The ground-state spin of Cu₁₆ as a 16-site fragment of the triangular lattice

All 16 sites are Cu²⁺ (s = 1/2). H = Σ J Sᵢ·Sⱼ over 25 bonds (model values, cm⁻¹):
J = 30 on the path 3–4–…–7, the path 10–11–…–14, 1–3, 1–4, 2–6, 2–7, 4–8, 5–8, 5–9, 6–9, 8–9, 8–11, 8–12, 9–12, 9–13, 10–15, 11–15, 13–16, 14–16
Without diagonalizing, which total spin from 0 to 8 has the least energy E(S)? M is the total Sᶻ.

Bounds are rounded outwards (lower ones down, upper ones up) unless marked “about”. Differences and the percentage come from the printed bounds.

Lieb–Mattis fails on the loop 1–3–4–1, with its 3 antiferromagnetic bonds. A best collinear state turns 2, 3, 5, 8, 10, 13 down and frustrates 1–4, 5–8, 6–7, 6–9, 9–12, 11–12, 11–15, 14–16, for an energy −187.5 + 2×60 = −67.5 and |M| = 2. Others tie with it at |M| = 0, 1 and 3. A matrix-product state certifies E(0) ≤ −187.83. Any sector with a lower bound above that is out.

Split H − 48.5M into solvable pieces, whose minima add up to a lower bound. S(A) sums the spins on the sites A, and a ⊗ b → c gives the sizes of two spins and of their sum. M′ is a piece's own M:
  9 S₁·S₃ − 9M′ is least at 1/2 ⊗ 1/2 → 0: 9×(−0.75) − 9×0 = −6.75; likewise S₂·S₇, S₁₀·S₁₅ and S₁₄·S₁₆
  4 S₈·S₉ − 3.5M′ is least at 1/2 ⊗ 1/2 → 0: 4×(−0.75) − 3.5×0 = −3
  4 S₄·S(1,3,5) − 8M′ is least at 1/2 ⊗ 3/2 → 1: 4×(−1.25) − 8×1 = −13; likewise S₆·S(2,5,7), S₁₁·S(10,12,15) and S₁₃·S(12,14,16)
  5 S₄·S(1,3,5,8) is least at 1/2 ⊗ 2 → 3/2: 5×(−1.5) = −7.5; likewise S₆·S(2,5,7,9), S₁₁·S(8,10,12,15) and S₁₃·S(9,12,14,16)
  4 S₈·S(4,9,11) is least at 1/2 ⊗ 3/2 → 1: 4×(−1.25) = −5; likewise S₉·S(6,8,13)
  10.5 S(1,3,4)² − 31.5M′ is least at spin 1/2: 10.5×0.75 − 31.5×(1/2) = −7.875; likewise S(2,6,7)², S(10,11,15)² and S(13,14,16)²
  10.5 S(4,5,8)² − 9M′ is least at spin 1/2: 10.5×0.75 − 9×(1/2) = 3.375; likewise S(5,6,9)², S(8,11,12)² and S(9,12,13)²
  4.5 S(5,8,9)² − 13.5M′ is least at spin 1/2: 4.5×0.75 − 13.5×(1/2) = −3.375; likewise S(8,9,12)²
Bonds in several pieces get their full J: 21 + 9 = 30 on 1–3, 5–8; 21 + 5 + 4 = 30 on 1–4, 4–5, 4–8; 2×9 + 3×4 = 30 on 8–9 (and bonds equivalent by symmetry). The pieces' fields total 31.5 + 9 + 8 = 48.5 on 1, 2, 3, 4, 6, 7, 10, 11, 13, 14, 15, 16; 13.5 + 2×9 + 2×8 = 47.5 on 5, 12; 2×13.5 + 2×9 + 3.5 = 48.5 on 8, 9. The field missing on single spins costs at most 2×1×(1/2) = 1. Subtract the squares' s(s+1) terms, 209.25. The sum is −4×6.75 − 3 − 4×13 − 4×7.5 − 2×5 − 4×7.875 + 4×3.375 − 2×3.375 − 1 − 209.25 = −357, so at M = S, E(S) ≥ −357 + 48.5S. That reaches −187.83 at S ≈ 3.49, and excludes S ≥ 4.

A moment bound minimizes ⟨H⟩ requiring only ⟨O†O⟩ ≥ 0 for spin polynomials O of a given degree (at degree 3, scalars and vectors on connected sites), and that S² acts as S(S+1) in the moments used. Optimality adds two facts about a sector's lowest state: ⟨[H, Sᵢ·Sⱼ×Sₖ]⟩ = 0, and ⟨[O, [H, O]]⟩ ≥ 0 for O = Σ c Sᵢ·Sⱼ. Certified bounds on E(S) (costs are for S = 0), with a dash where one wasn't run:
S | multiplets | degree 1 (22 moments, <0.1 s) ≥ | degree 2 (538, 0.8 s) ≥ | + optimality (538, 1 s) ≥ | + degree 3 (1125, 3 s) ≥ | trial ≤
0 | 1430 | −284.78 | −188.42 | −188.24 | −187.84 | −187.83
1 | 3432 | −287.54 | −186.45 | −185.90 | −183.37 | −183.33
2 | 3640 | −283.85 | −176.04 | – | – | –
3 | 2548 | −273.59 | −157.75 | – | – | –
The spins not listed are already excluded.

Degree 1 removes none; degree 2 removes S = 1, 2 and 3. E(0) is enclosed to 0.01 cm⁻¹ (0.0053% of 187.83). So the ground state has S = 0. The lowest level of another spin lies between −183.37 + 187.83 = 4.46 and −183.33 + 187.84 = 4.51 cm⁻¹ higher. In H − hM, no higher spin crosses before h = 4.46 cm⁻¹, about 4.8 T at g = 2 (0.9337 cm⁻¹ per tesla).

Uncertified, symmetrized ⟨Sᵢ·Sⱼ⟩ at S = 0 in the last relaxation (trial state in brackets), for one bond of each symmetry class: −0.75 (−0.75) on 1–3, 0.00 (0.00) on 1–4, −0.40 (−0.40) on 4–5, −0.25 (−0.25) on 4–8, −0.05 (−0.05) on 5–8, −0.42 (−0.42) on 8–9.